A polyomino of 13 squares in the magnetic field B = 1.5

· · · · ■
■ ■ ■ ■ ■
■ ■ ■ ■ ■
■ ■ · · ·

These unit squares have the origin at the picture's lower left corner. Bound the lowest eigenvalue λ₁ of the continuum (−i∇ − A)², with curl A = B and hard walls.

Bounds, including that on |A|, are rounded outwards (lower ones down, upper ones up). Percentages come from the printed bounds.

The flux is 1.5×13/2π = 3.10 quanta. Take A = B(0.1x − 0.7y + 1.1, 0.3x − 0.1y − 0.5).

hull corner | A/B | squared
(0, 3) | (−1, −0.8) | 1.64
(0, 0) | (1.1, −0.5) | 1.46
(2, 0) | (1.3, 0.1) | 1.7
(5, 1) | (0.9, 0.9) | 1.62
(5, 4) | (−1.2, 0.6) | 1.8
(4, 4) | (−1.3, 0.3) | 1.78

So |A| ≤ 1.35B, and by the triangle inequality no √λₙ moves faster than 1.35 per unit of B. If the bound so carried for level n exceeds Ritz value n − 1, Lehmann–Goerisch restores tight lower bounds below n. Each step thus spends at least one level. At B = 0, where Lehmann–Goerisch starts the chain from Liu's bound on a higher level, 2.4699 ≤ λ₁ ≤ 2.4702. Each row carries one bound to the next field, checks it against the Ritz value below it, and encloses λ₁ there.

at the old B | new B | carried bound | Ritz | λ₁
λ₂₀ ≥ 25.72 | 0.13 | (√25.72 − 0.1755)² ≥ 23.97 | λ₁₉ ≤ 23.67 | 2.472 to 2.473
λ₁₈ ≥ 23.22 | 0.17 | (√23.22 − 0.054)² ≥ 22.70 | λ₁₇ ≤ 22.54 | 2.473 to 2.474
λ₁₇ ≥ 22.32 | 0.24 | (√22.32 − 0.0945)² ≥ 21.43 | λ₁₆ ≤ 21.24 | 2.477 to 2.478
λ₁₆ ≥ 21.12 | 0.32 | (√21.12 − 0.108)² ≥ 20.13 | λ₁₅ ≤ 20.01 | 2.483 to 2.484
λ₁₅ ≥ 19.95 | 0.36 | (√19.95 − 0.054)² ≥ 19.47 | λ₁₄ ≤ 19.40 | 2.486 to 2.487
λ₁₄ ≥ 19.26 | 0.54 | (√19.26 − 0.243)² ≥ 17.18 | λ₁₃ ≤ 17.01 | 2.507 to 2.508
λ₁₃ ≥ 16.99 | 0.56 | (√16.99 − 0.027)² ≥ 16.76 | λ₁₂ ≤ 16.61 | 2.510 to 2.511
λ₁₂ ≥ 16.57 | 0.73 | (√16.57 − 0.2295)² ≥ 14.75 | λ₁₁ ≤ 14.68 | 2.537 to 2.539
λ₁₁ ≥ 14.64 | 0.8 | (√14.64 − 0.0945)² ≥ 13.92 | λ₁₀ ≤ 13.85 | 2.551 to 2.552
λ₁₀ ≥ 13.79 | 0.92 | (√13.79 − 0.162)² ≥ 12.61 | λ₉ ≤ 12.52 | 2.577 to 2.578
λ₉ ≥ 12.48 | 1.02 | (√12.48 − 0.135)² ≥ 11.54 | λ₈ ≤ 11.48 | 2.602 to 2.603
λ₈ ≥ 11.45 | 1.08 | (√11.45 − 0.081)² ≥ 10.90 | λ₇ ≤ 10.79 | 2.617 to 2.619
λ₇ ≥ 10.73 | 1.16 | (√10.73 − 0.108)² ≥ 10.03 | λ₆ ≤ 9.948 | 2.640 to 2.641
λ₆ ≥ 9.867 | 1.33 | (√9.867 − 0.2295)² ≥ 8.477 | λ₅ ≤ 8.388 | 2.693 to 2.694
λ₅ ≥ 8.365 | 1.5 | (√8.365 − 0.2295)² ≥ 7.090 | λ₄ ≤ 6.592 | 2.75306 to 2.75328

After 15 steps with 1186 quintic functions (5.3 s), 2.75306 ≤ λ₁ ≤ 2.75328, a width of 0.078% of the magnetic shift, which is about 2.75328 − 2.4699 = 0.28338. Also 3.636 ≤ λ₂ ≤ 3.637 and 5.081 ≤ λ₃ ≤ 5.083. The Landau bound λ₁ ≥ B reaches 54% of λ₁, and the diamagnetic bound, which is the field-free 2.4699, reaches 90%. Uncertified, the field-free state has the position covariance C ≈ [0.774, 0.130; 0.130, 0.233], so its shift B² det C/tr C ≈ 0.365 in the best linear gauge is 1.29 times the true one.